Effective mass along ∇x from the ground state's density, in a tetragonal lattice with space group P4₁2₁2

In the infinite continuum, H = −∇² + (∇²√ρ)/√ρ has ground state √ρ, where

ρ = 1 + 0.15 C₁ − 0.4 C₂
C₁ = sin x cos z + sin x sin z + sin y cos z − sin y sin z
C₂ = sin(x + y) cos z − sin(x − y) sin z

The coordinates are the phases of the reciprocal basis vectors, in which ∇² = ∂x² + ∂y² + 0.75∂z². For small k along ∇x the lowest band is φ|k|². Bound φ = m/m*, which is also a mean-field condensate's superfluid fraction at this density.

Bounds are rounded outwards (lower ones down, upper ones up). Percentages come from the printed numbers.

For periodic u, the state √ρ exp(iκ(x + u)) has energy κ²J, where J = ⟨ρ|∇(x + u)|²⟩ is a mean over the cell. The best u is exact to order κ², so φ = min J. Subdividing the cell proves 0.35 ≤ ρ ≤ 1.65, so φ ≥ 0.35. By Cauchy–Schwarz, any conserved current also gives a lower bound. A uniform one gives φ ≥ 1/⟨1/ρ⟩ ≥ 0.88, and straight streamlines (Leggett) the mean of each line's harmonic mean, φ ≥ 0.90. At fixed x, ρ averages to 1, so no u(x) improves on φ ≤ 1.

Any u has a residual r = ∇·ρ∇(x + u), and correcting it would lower J by exactly ⟨r (−∇·ρ∇)⁻¹ r⟩. Replacing ρ there by its extremes puts the minimum between J − R/0.35 and J − R/1.65, where R = ⟨r (−∇²)⁻¹ r⟩. These 16 waves are needed, with −∇²f = tf:

wave | t | mean square
f₁ = cos x cos z + cos x sin z | 1.75 | 1/2
f₂ = cos(x + y) cos z − cos(x − y) sin z | 2.75 | 1/2
f₃ = sin y | 1 | 1/2
f₄ = sin 2x | 4 | 1/2
f₅ = sin x cos 2z | 4 | 1/4
f₆ = sin y sin 2z | 4 | 1/4
f₇ = cos 2x sin y | 5 | 1/4
f₈ = cos x sin 2y | 5 | 1/4
f₉ = cos x sin y cos 2z | 5 | 1/8
f₁₀ = sin 2x sin 2z | 7 | 1/4
f₁₁ = sin 2x cos 2y | 8 | 1/4
f₁₂ = cos 2x sin y sin 2z | 8 | 1/8
f₁₃ = sin 2x cos y cos 2z | 8 | 1/8
f₁₄ = cos x sin 2y sin 2z | 8 | 1/8
f₁₅ = sin x cos 2y cos 2z | 8 | 1/8
f₁₆ = cos 2x sin 2y cos 2z | 11 | 1/8

∇x·∇C₁ = f₁ and ∇x·∇C₂ = f₂. So u = 0 has r = 0.15 f₁ − 0.4 f₂ and R = 0.15²×(1/2)/1.75 + 0.4²×(1/2)/2.75 ≈ 0.03552, giving 0.898 ≤ φ ≤ 0.979, which gains nothing from below. Next vary u in f₁ and f₂.

−∇·(C₁∇f₁) = f₄ + (5/2) f₉ + (7/4) f₁₀
−∇·(C₂∇f₁) = (3/4) f₆ + f₇ + (7/4) f₁₂ + (7/4) f₁₃
−∇·(C₁∇f₂) = −(1/2) f₃ − (5/4) f₅ − (5/4) f₆ + (3/2) f₇ + (3/2) f₈ + (9/4) f₁₂ + (9/4) f₁₃ − (9/4) f₁₄ + (9/4) f₁₅
−∇·(C₂∇f₂) = −(7/4) f₁₀ + 2 f₁₁ + (11/4) f₁₆

With coefficients c₁ and c₂, J = 1 − 0.15 c₁ + 0.4 c₂ + 0.875 c₁² + 1.375 c₂². Near its minimum, u = 0.09 f₁ − 0.15 f₂ has J ≈ 0.96453 and
r = −0.0075 f₁ + 0.0125 f₂ − 0.01125 f₃ − 0.0135 f₄ − 0.028125 f₅ − 0.001125 f₆ + 0.06975 f₇ + 0.03375 f₈ − 0.03375 f₉ + 0.081375 f₁₀ − 0.12 f₁₁ + 0.113625 f₁₂ + 0.113625 f₁₃ − 0.050625 f₁₄ + 0.050625 f₁₅ − 0.165 f₁₆.
Then R ≈ 0.00199 (its largest parts being 23% from f₁₁, 16% from f₁₆ and 12% from f₇), so 0.9588 ≤ φ ≤ 0.9634. The best u has the symmetry of ∇x·∇ρ, and all such waves up to a cutoff give:

symmetrized waves in u | J ≤ | φ ≥ | φ ≤ | width/(1 − φ) | time
7 with t ≤ 2.75 | 0.9645 | 0.9593 | 0.9634 | 11% | 1 ms
16 with t ≤ 5 | 0.9641 | 0.9599 | 0.9632 | 8.8% | 1 ms
37 with t ≤ 9.75 | 0.96288 | 0.96166 | 0.96262 | 2.6% | 1 ms
84 with t ≤ 16.75 | 0.96245 | 0.96230 | 0.96242 | 0.32% | 2 ms
187 with t ≤ 28.75 | 0.9623905 | 0.9623797 | 0.9623882 | 0.023% | 4 ms
415 with t ≤ 49 | 0.96238596 | 0.96238552 | 0.96238587 | 0.00093% | 13 ms

So 1.03908425 ≤ m*/m ≤ 1.03908463. Second order in ρ − 1 gives 1 − 0.03552, which is provably too high, by about 5.6% of 1 − φ. Along ∇z, φ lies in [0.9667, 0.9668], so that direction is lighter.

Changing the modulation gives:

ρ | second order | certified φ
1 + 0.075 C₁ − 0.2 C₂ | 0.9911 | [0.9910, 0.9911]
1 − 0.4 C₂ | 0.9709 | [0.9697, 0.9698]
1 + 0.15 C₁ | 0.9936 | [0.9935, 0.9936]